A parabolic quantum dot with Dresselhaus coupling in a magnetic field

An electron in the continuum plane has H = ½π² + 1.125r² + 0.75(σ_xπ_x − σ_yπ_y) − 0.1σ_z, with π = p + 2(−y, x) for a field B = 4, Pauli matrices σ and ħ = m = e = 1. Enclose E, the lowest level with J = L_z − σ_z/2 = −3/2.

Bounds, including intermediate ones, are rounded outwards (lower ones down, upper ones up). Relative gaps and percentages come from the printed numbers.

The Fock–Darwin frequencies are Ω = √(2.25 + 4) = 2.5 and Ω ± B/2 = 4.5 and 0.5. With n₊ and n₋ circular quanta, L_z = n₊ − n₋ and the energy is 2.5 + 4.5n₊ + ½n₋ − 0.1σ_z. The coupling raises n₊ while turning ↓ to ↑, with the squared element (0.75·4.5)²(n₊ + 1)/2.5 = 4.55625(n₊ + 1), and raises n₋ while turning ↑ to ↓, with 0.05625(n₋ + 1). The sector is a chain with energies aᵢ and bonds bᵢ from i to i + 1:
i | n₊, n₋, spin | aᵢ | bᵢ²
0 | 0, 1, ↑ | 2.9 | 0.1125
1 | 0, 2, ↓ | 3.6 | 4.55625
2 | 1, 2, ↑ | 7.9 | 0.16875
3 | 1, 3, ↓ | 8.6 | 9.1125
4 | 2, 3, ↑ | 12.9 | 0.225
5 | 2, 4, ↓ | 13.6 | 13.66875
6 | 3, 4, ↑ | 17.9 | 9/32
7 | 3, 5, ↓ | 18.6 | 18.225

Read as a gauge field, the coupling costs 0.5625, and the diamagnetic inequality gives H ≥ 1.5 − 0.5625 − 0.1 = 0.8375. Completing a square on each mode instead leaves 2.5 + 0.1 − 1.0125 for ↓ and 2.5 − 0.1 − 0.1125 for ↑, so H ≥ 1.5875.

Cutting the chain gives upper bounds. For lower bounds, Cauchy–Schwarz trades each bond b of the tail for shifts −w and −b²/w of its two sites. If the tail then stays above ε, there are at most as many levels below ε as negative pivots dᵢ = aᵢ − ε − bᵢ²/dᵢ₊₁.

Keep 3 sites, with w alternating between 0.033 and 0.92 from b₂ on. Site 3 becomes 8.6 − 0.92 − 0.16875/0.033 ≥ 2.5663, and site 4 becomes 12.9 − 0.033 − 9.1125/0.92 ≥ 2.9621. Every two sites these rise by 3.3 and 0.048. At ε = 2.4835:
  d₂ = 5.4165 − 0.033 ≈ 5.3835
  d₁ = 1.1165 − 4.55625/5.3835 ≈ 0.270164
  d₀ = 0.4165 − 0.1125/0.270164 ≈ 0.000086
With no negative pivots, E ≥ 2.4835. The plain cut at ε = 2.4864 has
  d₂ = 5.4136
  d₁ = 1.1136 − 4.55625/5.4136 ≈ 0.2719697
  d₀ = 0.4136 − 0.1125/0.2719697 ≈ −0.000049
With one negative pivot, E ≤ 2.4864.

Keep 6 sites, with w alternating between 0.92 and 0.019 from b₅ on. Site 6 becomes 17.9 − 0.019 − 13.66875/0.92 ≥ 3.023663043, and site 7 becomes 18.6 − 0.92 − (9/32)/0.019 ≥ 2.877368421. Every two sites these rise by 0.048 and 2.0. At ε = 2.483600091:
  d₅ = 11.116399909 − 0.92 ≈ 10.1964
  d₄ = 10.416399909 − 0.225/10.1964 ≈ 10.3943333
  d₃ = 6.116399909 − 9.1125/10.3943333 ≈ 5.239720305
  d₂ = 5.416399909 − 0.16875/5.239720305 ≈ 5.38419399147
  d₁ = 1.116399909 − 4.55625/5.38419399147 ≈ 0.27017297007
  d₀ = 0.416399909 − 0.1125/0.27017297007 ≈ 0.00000000056
With no negative pivots, E ≥ 2.483600091. The plain cut at ε = 2.483600174 has
  d₅ = 11.116399826
  d₄ = 10.416399826 − 0.225/11.1164 ≈ 10.39615946
  d₃ = 6.116399826 − 9.1125/10.39615946 ≈ 5.23987422
  d₂ = 5.416399826 − 0.16875/5.23987422 ≈ 5.3841948545
  d₁ = 1.116399826 − 4.55625/5.3841948545 ≈ 0.2701730227
  d₀ = 0.416399826 − 0.1125/0.2701730227 ≈ −0.0000000013
With one negative pivot, E ≤ 2.483600174.

In exact arithmetic, with gaps relative to the oscillator energy 2.5:
sites | first w | lower | upper | relative gap | seconds
1 | 0.46 | 2.43 | 2.91 | 0.19 | 0.03
2 | 0.92 | 2.43 | 2.77 | 0.14 | 0.04
3 | 0.033 | 2.4835 | 2.4864 | 0.0012 | 0.04
4 | 0.92 | 2.48357 | 2.48401 | 1.8e-4 | 0.04
5 | 0.023 | 2.4836000 | 2.4836011 | 4.4e-7 | 0.04
6 | 0.92 | 2.483600091 | 2.483600174 | 3.3e-8 | 0.04

The eigenstate's weights on sites 0 to 5 are about 0.35906, 0.55339, 0.08697, 5.3e-4, 4.5e-5 and 9.7e-8 (uncertified). They give ⟨σ_z⟩ ≈ −0.108. Second-order perturbation theory from site 0 gives 2.9 − 0.1125/0.7 ≈ 2.739, which is above the best upper bound by 10% of 2.5.

The lowest level at six values of J:
J | without the coupling | lower | upper
3/2 | 7.1 | 5.54169 | 5.54170
1/2 | 2.6 | 1.71871 | 1.71872
−1/2 | 2.4 | 2.07071 | 2.07072
−3/2 | 2.9 | 2.48360 | 2.48361
−5/2 | 3.4 | 2.91495 | 2.91496
−7/2 | 3.9 | 3.35638 | 3.35639
Of these, J = 1/2 is the lowest. Any other J has n₊ ≥ 2 or n₋ ≥ 4, so its quanta carry at least 2. Completing squares with a share 0.7 of that energy absorbs the coupling, and leaves at least 2.5 + 0.3·2 + min(0.1 − 1.0125/0.7, −0.1 − 0.1125/0.7) ≥ 1.753, so J = 1/2 is the ground state.